A particle in a floor plan of 13 rectangles

· · · A · ·
B · C D E F
G H I · J ·
· K L M · ·

The columns are 4, 2, 3, 4, 4 and 3 wide, and the rows, from the top, 1, 2, 2 and 2 high. Bound the lowest eigenvalue λ of the continuum −∇² in the lettered region, with ψ = 0 on its walls. How much does λ rise when one rectangle is removed?

Bounds, including those on each rise, are rounded outwards (lower ones down, upper ones up). Gaps and rises come from the printed bounds.

Enlarging the region lowers λ, so the enclosing 20×7 box gives λ ≥ π²(1/400 + 1/49) ≥ 0.2260. Rounding it into a disc of the same area 84 also lowers it (Faber–Krahn), so λ ≥ 2.4048²π/84 ≥ 0.2162. Along a wall-to-wall chord of length ℓ, the kinetic energy is at least π²/ℓ² per unit probability. Summed over the axis-parallel chords through a point, 1/ℓ² is 1/196 + 1/36 = 29/882 in C; 1/81 + 1/36 = 13/324 in I and L; 1/196 + 1/16 = 53/784 in E; 1/81 + 1/16 = 97/1296 in G, H and K; 1/196 + 1/9 = 205/1764 in D; 1/16 + 1/16 = 1/8 in B and J; and no less in A, F and M. So λ ≥ 29π²/882 ≥ 0.3245.

The inscribed 5×4 rectangle HIKL gives λ ≤ 41π²/400 ≤ 1.012. A better trial state mixes the normalized ground states of four rectangles, each extended by zero: u₁ on HIKL (5×4, level 1.012), u₂ on CIL (3×6, level 1.371), u₃ on GHI (9×2, level 2.590) and u₄ on KLM (9×2, level 2.590). Where they overlap, (∫uᵢuⱼ, ∫∇uᵢ·∇uⱼ) is (0.593, 0.398) for u₁u₂; (0.405, 0.300) for u₁u₃ and u₁u₄; (0.256, 0.102) for u₂u₃; (0.241, 0.0955) for u₂u₄. These are rounded to the safe side, and ψ = 10u₁ + 4u₂ + u₃ + u₄ has ∫ψ² ≥ 185.616 and ∫|∇ψ|² ≤ 173.736, so λ ≤ 0.9360.

Hersch's method gives each shared edge its own number p, and adds p∫ψ² over that edge to the energy on one side and −p∫ψ² on the other, which changes nothing in total. Each rectangle then separates into intervals with these Robin coefficients at their ends (∞ at walls), and λ is at least the lowest rectangle's level. The table gives each interval's two coefficients and its ground state, with rounded constants and coordinates measured within the rectangle, and adds up the exact levels, each rounded down.

rectangle | x ends: ground state | y ends: ground state | level ≥
A | (∞, ∞): sin(πx/4) | (−0.9, ∞): sin(0.542(1−y)) | 0.616 + 0.294 = 0.910
B | (∞, ∞): sin(πx/4) | (−0.4, ∞): sin(0.380(2−y)) | 0.616 + 0.144 = 0.760
C | (∞, 0.7): sin(0.770x) | (−0.4, ∞): sin(0.380(2−y)) | 0.592 + 0.144 = 0.736
D | (−0.7, 0.5): cosh(0.701(4−x) + 0.89) | (∞, 0.9): sin(1.12y) | −0.492 + 1.261 = 0.769
E | (−0.5, 1.3): sinh(0.491(4−x) + 0.40) | (0.4, ∞): sin(0.979(2−y)) | −0.242 + 0.959 = 0.717
F | (−1.3, ∞): sinh(1.30(3−x)) | (∞, ∞): sin(πy/2) | −1.688 + 2.467 = 0.779
G | (∞, −0.5): sinh(0.479x) | (∞, 0.4): sin(0.979y) | −0.230 + 0.959 = 0.729
H | (0.5, −0.4): sinh(0.375x + 0.97) | (0.3, ∞): sin(0.940(2−y)) | −0.141 + 0.883 = 0.742
I | (0.4, ∞): sin(0.697(3−x)) | (0.1, 0.4): cos(0.463y − 0.21) | 0.486 + 0.214 = 0.700
J | (∞, ∞): sin(πx/4) | (∞, −0.4): sin(0.380y) | 0.616 + 0.144 = 0.760
K | (∞, −0.1): sin(0.716x) | (∞, −0.3): sin(0.526y) | 0.512 + 0.277 = 0.789
L | (0.1, 1.3): sin(0.476(3−x) + 0.35) | (∞, −0.1): sin(0.716y) | 0.226 + 0.512 = 0.738
M | (−1.3, ∞): sinh(1.30(4−x)) | (∞, ∞): sin(πy/2) | −1.690 + 2.467 = 0.777

Hence λ ≥ 0.700, set by I. Subdividing tightens this. Each row below uses the optimal p on its grid for the lower bound, and Rayleigh–Ritz with piecewise biquadratic functions for the upper one. Graded parts grow as 1:3:5:… from both ends.

parts per side | numbers p | functions | lower | upper | gap/upper | time
1 | 13 | 27 | 0.729 | 0.847 | 14% | 9 ms
2 equal | 78 | 157 | 0.774 | 0.832 | 7.0% | 20 ms
4 equal | 364 | 729 | 0.799 | 0.826 | 3.3% | 50 ms
8 equal | 1560 | 3121 | 0.812 | 0.824 | 1.5% | 0.2 s
8 graded | 1560 | 3121 | 0.8170 | 0.8227 | 0.69% | 0.2 s
16 graded | 6448 | 12897 | 0.8208 | 0.8225 | 0.21% | 0.9 s

The certificate's 0.700 closes 75% of the gap between the chords' 0.3245 and the upper bound 0.8225.

Removing a rectangle can only raise λ. The same method encloses the new level, here for seven of the rectangles, favouring the well-occupied ones, beside the (uncertified) probability that each held before. Rises are measured from [0.8208, 0.8225].

removed | probability | lower | upper | rise
A | <0.1% | 0.8205 | 0.8232 | at most 0.30%
D, which cuts off A and EFJ | 0.2% | 0.8288 | 0.8312 | 0.76% to 1.3%
G, which cuts off B | 0.7% | 0.8394 | 0.8419 | 2.0% to 2.6%
H, which cuts off BG | 14% | 1.113 | 1.117 | 35% to 37%
I, which cuts off ACDEFJ | 43% | 1.113 | 1.117 | 35% to 37%
K | 9.7% | 1.106 | 1.112 | 34% to 36%
L, which cuts off M | 26% | 1.113 | 1.117 | 35% to 37%